Three bosons in a row of four wells, in one dimension

Three bosons (ħ = m = 1) move in the continuum on the whole line, in the potential v(x) = −6 exp(−(x + 3.75)²) − 6 exp(−(x + 1.25)²) − 6 exp(−(x − 1.25)²) − 6 exp(−(x − 3.75)²). They have the Gaussian repulsion w(r) = 2 exp(−4r²). E is the lowest level, and E′ the second level.

Bounds, including those on v, orbital energies and Onsager's cost, are rounded outwards (lower ones down, upper ones up). Gaps come from the printed numbers.

Cutting the line at ±7 with Neumann conditions can only lower E, and v ≥ −0.001 outside. With one, two or three particles out there, their repulsion dropped and the rest bounded as below, the energy is at least −9.254 − 0.001 = −9.255, −4.662 − 2 × 0.001 = −4.664 or −3 × 0.001 = −0.003. So a lower bound for |x| < 7 holds on the whole line, up to −9.255.

Inside the cuts, orbitals 1 to 4 have energies of at least −4.662, −4.585, −4.496, −4.452. Dropping w gives E ≥ −3 × 4.662 = −13.986.

Onsager: w is positive definite, so the three particles with countercharges 0.4, 0.5, 0.5 and 0.4 at −3.75, −1.25, 1.25 and 3.75 have energy ≥ 0, self-terms included. In place of their repulsion, v gains 0.4w(|x + 3.75|) + 0.5w(|x + 1.25|) + 0.5w(|x − 1.25|) + 0.4w(|x − 3.75|), at a cost of ½(3 + 0.4² + 0.5² + 0.5² + 0.4²)w(0) + 0.65w(2.5) + 0.4w(5) + 0.16w(7.5) ≤ 3.821. The new levels inside the cuts give E ≥ −3 × 4.128 − 3.821 = −16.205, worse than dropping w.

A preliminary trial state gives E ≤ −13.76. Bazley's inequality w ≥ P[P(w + c)⁻¹P]⁻¹P − c holds for any projection P and shift c > 0. If P keeps the orbital products with energy under the cutoff −13.76 + 3c, all others stay at or above −13.76, and a finite matrix gives the bound. Projected singly, the pairs in the orbitals (1,1,1), even or odd under exchange, would trade means for harmonic means:
pair | number | ⟨w⟩ | 1/⟨1/(w + 0.02)⟩ − 0.02
(1,1) even | 3 | 0.342 | 0.010
First order is about −13.986 + 3 × 0.342 ≈ −12.960. The cutoff −13.7 keeps seven states and gives −13.946. The best trial state's main configurations in the first eight orbitals have these uncertified weights.
orbitals | energy | in that matrix's lowest state | in the best trial state
(1,1,3) | −2 × 4.662 − 4.496 = −13.820 | 0.0110 | 0.3349
(1,1,1) | −3 × 4.662 = −13.986 | 0.9785 | 0.2996
(1,2,2) | −4.662 − 2 × 4.585 = −13.832 | 0.0105 | 0.1218
(2,3,4) | −4.585 − 4.496 − 4.452 = −13.533 | left out | 0.1209
(1,4,4) | −4.662 − 2 × 4.452 = −13.566 | left out | 0.0622
(1,2,4) | −4.662 − 4.585 − 4.452 = −13.699 | left out | 0.0205
(2,2,3) | −2 × 4.585 − 4.496 = −13.666 | left out | 0.0139
all others | – | under 0.0005 | 0.0262

Rayleigh–Ritz with walls at ±7 gives upper bounds, and gaps are relative to w's effect, 0.220.
c | cutoff | Neumann states | lower | upper | gap | time
0.02 | −13.7 | 7 | −13.95 | −13.48 | 214% | 30 ms
0.7 | −11.66 | 26 | −13.782 | −13.762 | 9.1% | 30 ms
1.5 | −9.26 | 81 | −13.7718 | −13.7643 | 3.4% | 30 ms
3 | −4.76 | 329 | −13.7674 | −13.7658 | 0.73% | 70 ms
5 | 1.24 | 949 | −13.76646 | −13.76615 | 0.14% | 0.36 s
So −13.76646 ≤ E ≤ −13.76615. Removing particles in turn leaves two particles in [−9.25376, −9.25374], costing 4.51239 to 4.51272, then one particle in [−4.66148, −4.66147], costing 4.59226 to 4.59229.

The same method encloses the other states.
state | bound without w (inside the cuts) | main orbitals and weight | lower | upper | minus E
second level | −13.909 | (2,2,2), 32% | −13.71968 | −13.71942 | [0.04647, 0.04704]
third level | −13.832 | (1,3,3), 31% | −13.62645 | −13.62622 | [0.13970, 0.14024]

Other repulsions give:
w | E | E′ − E
0.2 exp(−4r²) | [−13.90628, −13.90589] | [0.08045, 0.08119]
0.5 exp(−4r²) | [−13.8432, −13.8420] | [0.06560, 0.06757]
exp(−4r²) | [−13.7984, −13.7969] | [0.0521, 0.0548]
3 exp(−4r²) | [−13.7543, −13.7527] | [0.0441, 0.0471]